Both sides of a second-order energy for a sech-type well in three-dimensional hyperbolic space

(a) A particle in three-dimensional hyperbolic space of curvature −1 has H = −∇² + V with V = −12 sech²r (ħ²/2m = 1), where r is the distance from a fixed point. E₀ is its lowest energy. The ground state has no node, so work among radial states. Here ∇²ψ = ψ″ + 2ψ′ coth r, with weight sinh²r. Put y = sech²r ∈ (0, 1], so that y′ = −2y tanh r, tanh²r = 1 − y and V = −12y. Adding εO to V, with O = y² and small ε > 0, changes E₀ by ε⟨O⟩ − ε²χ to second order. Enclose χ.
(b) As in (a), with V = −20 sech²r (which becomes −20y).
(c) As in (a), with V = −42 sech²r (which becomes −42y).

Bounds are rounded outwards (lower ones down, upper ones up). Percentages come from the rounded numbers as printed.

(a) This is the Pöschl–Teller problem, with the state φ = sech³r and a gap Δ = 4 above it in its sector. Averaging over the normalized φ², ⟨yⁿ⁺¹⟩/⟨yⁿ⟩ = 2(n + 2)/(2n + 7), so ⟨y²⟩ = 8/21 and ⟨y⁴⟩ = 640/3003. Then Q = O − ⟨O⟩ = y² − 8/21 has the variance ⟨64/441 − 16y²/21 + y⁴⟩ = 64/441 − 128/441 + 640/3003 = 4288/63063, and χ = (Qφ, (H − E₀)⁻¹Qφ) ≤ ⟨Q²⟩/Δ = 1072/63063 < 0.01700.

For any g let J = 2⟨gQ⟩ − ⟨g′²⟩, with g′ = dg/dr, and Rφ = Qφ − (H − E₀)gφ. Then ⟨R⟩ = 0 and χ − J = (Rφ, (H − E₀)⁻¹Rφ), so J ≤ χ ≤ J + ⟨R²⟩/Δ.

Take g = 7y/48, so that R = −8/21 + 7y/4 − 13y²/8. With ⟨y⟩ = 4/7 and ⟨y³⟩ = 64/231 as well,
  ⟨gQ⟩ = ⟨−y/18 + 7y³/48⟩ = −2/63 + 4/99 = 2/231
  ⟨g′²⟩ = ⟨49y²/576 − 49y³/576⟩ = 7/216 − 7/297 = 7/792
  ⟨R²⟩ = ⟨64/441 − 4y/3 + 1445y²/336 − 91y³/16 + 169y⁴/64⟩ = 64/441 − 16/21 + 1445/882 − 52/33 + 130/231 = 83/9702
so χ ≥ 4/231 − 7/792 = 47/5544 > 0.00847 and χ ≤ 47/5544 + 83/38808 = 103/9702 < 0.01062.

Take g = y/4 − 3y²/32, so that R = −8/21 + 3y − 13y²/2 + 33y³/8. With ⟨y⁵⟩ = 512/3003 and ⟨y⁶⟩ = 1024/7293 as well,
  ⟨gQ⟩ = ⟨−2y/21 + y²/28 + y³/4 − 3y⁴/32⟩ = −8/147 + 2/147 + 16/231 − 20/1001 = 178/21021
  ⟨g′²⟩ = ⟨y²/4 − 5y³/8 + 33y⁴/64 − 9y⁵/64⟩ = 2/21 − 40/231 + 10/91 − 24/1001 = 8/1001
  ⟨R²⟩ = ⟨64/441 − 16y/7 + 293y²/21 − 295y³/7 + 67y⁴ − 429y⁵/8 + 1089y⁶/64⟩ = 64/441 − 64/49 + 2344/441 − 18880/1617 + 42880/3003 − 64/7 + 528/221 = 296/82467
so χ ≥ 356/21021 − 8/1001 = 188/21021 > 0.00894 and χ ≤ 188/21021 + 74/82467 < 0.00985.

So 0.00894 ≤ χ ≤ 0.00985, a gap of 9.9% of χ itself. Numerically (uncertified) χ ≈ 0.009201. On the same scale the lower bounds 0.00847 and 0.00894 miss it by 7.9% and 2.8%, and the upper bounds 0.01700, 0.01062 and 0.00985 by 85%, 15% and 7.1%.

(b) This is the Pöschl–Teller problem, with the state φ = sech⁴r and a gap Δ = 8 above it in its sector. Averaging over the normalized φ², ⟨yⁿ⁺¹⟩/⟨yⁿ⟩ = 2(n + 3)/(2n + 9), so ⟨y²⟩ = 16/33 and ⟨y⁴⟩ = 128/429. Then Q = O − ⟨O⟩ = y² − 16/33 has the variance ⟨256/1089 − 32y²/33 + y⁴⟩ = 256/1089 − 512/1089 + 128/429 = 896/14157, and χ = (Qφ, (H − E₀)⁻¹Qφ) ≤ ⟨Q²⟩/Δ = 112/14157 < 0.00792.

Take g = y/8, so that R = −16/33 + 2y − 7y²/4. With ⟨y⟩ = 2/3 and ⟨y³⟩ = 160/429 as well,
  ⟨gQ⟩ = ⟨−2y/33 + y³/8⟩ = −4/99 + 20/429 = 8/1287
  ⟨g′²⟩ = ⟨y²/16 − y³/16⟩ = 1/33 − 10/429 = 1/143
  ⟨R²⟩ = ⟨256/1089 − 64y/33 + 188y²/33 − 7y³ + 49y⁴/16⟩ = 256/1089 − 128/99 + 3008/1089 − 1120/429 + 392/429 = 8/1089
so χ ≥ 16/1287 − 1/143 = 7/1287 > 0.00543 and χ ≤ 7/1287 + 1/1089 = 10/1573 < 0.00636.

So 0.00543 ≤ χ ≤ 0.00636, a gap of 16% of χ itself. Numerically (uncertified) χ ≈ 0.005773. On the same scale the lower bound misses it by 5.9%, and the upper bounds 0.00792 and 0.00636 by 37% and 10%.

(c) This is the Pöschl–Teller problem, with the state φ = sech⁶r and a gap Δ = 16 above it in its sector. Averaging over the normalized φ², ⟨yⁿ⁺¹⟩/⟨yⁿ⟩ = 2(n + 5)/(2n + 13), so ⟨y²⟩ = 8/13 and ⟨y⁴⟩ = 1792/4199. Then Q = O − ⟨O⟩ = y² − 8/13 has the variance ⟨64/169 − 16y²/13 + y⁴⟩ = 64/169 − 128/169 + 1792/4199 = 2624/54587, and χ = (Qφ, (H − E₀)⁻¹Qφ) ≤ ⟨Q²⟩/Δ = 164/54587 < 0.003005.

Take g = y/12, so that R = −8/13 + 2y − 3y²/2. With ⟨y⟩ = 10/13 and ⟨y³⟩ = 112/221 as well,
  ⟨gQ⟩ = ⟨−2y/39 + y³/12⟩ = −20/507 + 28/663 = 8/2873
  ⟨g′²⟩ = ⟨y²/36 − y³/36⟩ = 2/117 − 28/1989 = 2/663
  ⟨R²⟩ = ⟨64/169 − 32y/13 + 76y²/13 − 6y³ + 9y⁴/4⟩ = 64/169 − 320/169 + 608/169 − 672/221 + 4032/4199 = 128/54587
so χ ≥ 16/2873 − 2/663 = 22/8619 > 0.002552 and χ ≤ 22/8619 + 8/54587 = 2/741 < 0.002700.

So 0.002552 ≤ χ ≤ 0.002700, a gap of 5.7% of χ itself. Numerically (uncertified) χ ≈ 0.0026189. On the same scale the lower bound misses it by 2.6%, and the upper bounds 0.003005 and 0.002700 by 15% and 3.1%.